Rydberg blockade on a 15-site patch of the maple-leaf lattice, at detuning Δ = 2

15 atoms sit on a triangular grid of spacing 1 (dots are empty):
   1   .   2
 3   .   .   4
   5   6   7
 8   9  10  11
  12   .  13
 .  14  15   .
A radius of 1.3 blockades 22 pairs: 1–3, 2–4, 3–5, 4–7, 5–6, 5–8, 5–9, 6–7, 6–9, 6–10, 7–10, 7–11, 8–9, 8–12, 9–10, 9–12, 10–11, 10–13, 11–13, 12–14, 13–15, 14–15. No such pair may be doubly excited. In units of half the Rabi frequency, H = −Σ σˣᵢ − Δk on the allowed configurations, where k counts excited atoms and Δ = 2. Bound the lowest energy E₀.

Bounds, including those on Hψ/ψ, ⟨k⟩ and the cliques' levels, are rounded outwards (lower ones down, upper ones up). Widths come from the printed bounds.

Keeping the blockade only inside the cliques {1,3}, {2,4}, {5,8,9}, {6,7,10}, {11,13}, {12,14}, {15} enlarges the space, which can only lower the energy. Each clique is then a superatom whose drive grows as √size, with lowest level −(2 + √(4 + 4×3))/2 = −3, −(2 + √(4 + 4×2))/2 > −2.733 and −(2 + √(4 + 4×1))/2 > −2.415, so E₀ ≥ −2×3 − 4×2.733 − 2.415 = −19.347.

Off-diagonal elements are ≤ 0, so E₀ ≥ min Hψ/ψ for any ψ > 0 (Barta). The N(k) configurations with k excitations leave at most F(k) atoms free to be excited. Take ψ = 1.09ᵏ. Then Hψ/ψ (last column) is lowest for an excited set that leaves the most free:
k | N | such a set | its free atoms | F | −k/1.09 − 2k − 1.09F ≥
0 | 1 | {} | {1…15} | 15 | −16.35
1 | 15 | {1} | {2,4…15} | 13 | −17.09
2 | 83 | {1,2} | {5…15} | 11 | −17.83
3 | 216 | {1,2,14} | {5…11,13} | 8 | −17.48
4 | 274 | {1,2,5,12} | {7,10,11,13,15} | 5 | −17.12
5 | 154 | {1,2,5,12,15} | {7,10,11} | 3 | −17.86
6 | 27 | {1,2,5,7,12,13} | {} | 0 | −17.51
So this ψ gives E₀ ≥ −17.86. From above, ψ = 1.5ᵏ weights the rows by N×2.25ᵏ ≈ 1, 33.8, 420, 2460, 7022, 8880, 3503. The unrounded weights give ⟨k⟩ ≥ 4.559, so E₀ ≤ −(2 + 2/1.5)⟨k⟩ ≤ −15.19.

Now let ψ be any function of k. Barta gives E₀ ≥ −17.53 if every ratio r(k) = ψ(k+1)/ψ(k) has F(k)r(k) ≤ 17.53 − 2k − k/r(k−1). Rounding each down:
  r(0) = 17.53/15 → 1.168
  r(1) = (17.53 − 2 − 1/1.168)/13 → 1.128
  r(2) = (17.53 − 4 − 2/1.128)/11 → 1.068
  r(3) = (17.53 − 6 − 3/1.068)/8 → 1.09
  r(4) = (17.53 − 8 − 4/1.09)/5 → 1.172
  r(5) = (17.53 − 10 − 5/1.172)/3 → 1.087
and finally 17.53 − 12 − 6/1.087 ≈ 0.010 ≥ 0. This is a tridiagonal eigenproblem with squared off-diagonals (k+1)F(k) = 15, 26, 33, 32, 25, 18. Rayleigh's upper bound replaces F(k) by its mean (k+1)N(k+1)/N(k), giving 15, 2²×83/15 ≈ 22.1, 3²×216/83 ≈ 23.4, 4²×274/216 ≈ 20.3, 5²×154/274 ≈ 14.1, 6²×27/154 ≈ 6.31.

Or each excited atom brings its own factor:
atoms | neighbours | factor | true occupation ≈
1, 2 | 1: {3} | 1.37 | 0.48
3, 4 | 3: {1,5} | 1.37 | 0.31
14, 15 | 14: {12,15} | 1.22 | 0.39
8, 11 | 8: {5,9,12} | 1.03 | 0.56
12, 13 | 12: {8,9,14} | 1.08 | 0.20
5, 7 | 5: {3,6,8,9} | 1.07 | 0.08
6 | 6: {5,7,9,10} | 1.04 | 0.66
9, 10 | 9: {5,6,8,10,12} | 0.95 | 0.02
Of the 770 configurations, none is worse than the first of these three:
  none excited, all free: −4×1.37 − 2×1.07 − 1.04 − 2×1.03 − 2×0.95 − 2×1.08 − 2×1.22 ≥ −17.220
  {1} excited, {2,4…15} free: −2 − 1/1.37 − 2×1.37 − 2×1.07 − 1.04 − 2×1.03 − 2×0.95 − 2×1.08 − 2×1.22 ≥ −17.210
  {6,8,11,14} excited, {1,2,3,4} free: −8 − 1/1.04 − 2/1.03 − 1/1.22 − 4×1.37 ≥ −17.203
So E₀ ≥ −17.220, against −17.86 with one factor.

Barta's and Rayleigh's bounds, each optimized separately, with parameters counted after symmetry and widths relative to the 3.7826 that driving provably gains below −12:
  ψ(k), from the two tridiagonal eigenvalues (6 parameters): [−17.5263, −15.2487], 60%
  a factor per excited atom (8 parameters): [−17.1955, −15.6846], 40%
  × a function of k (13 parameters): [−16.9311, −15.6871], 33%
  × a factor per free atom (20 parameters, 0.1 s): [−16.1804, −15.7621], 11%
  × pair factors at distance 2 in the blockade graph (29 parameters, 0.2 s): [−16.0913, −15.7647], 8.6%
  eigenvector (all 770 configurations): [−15.7827, −15.7826]

Eigenvectors also give E₀ ≥ −14.6208 at Δ = 1.75 and −16.9905 at 2.25. By concavity in Δ, the ground state's ⟨k⟩ lies between 4(15.7826 − 14.6208) = 4.6472 and 4(16.9905 − 15.7826) = 4.8316.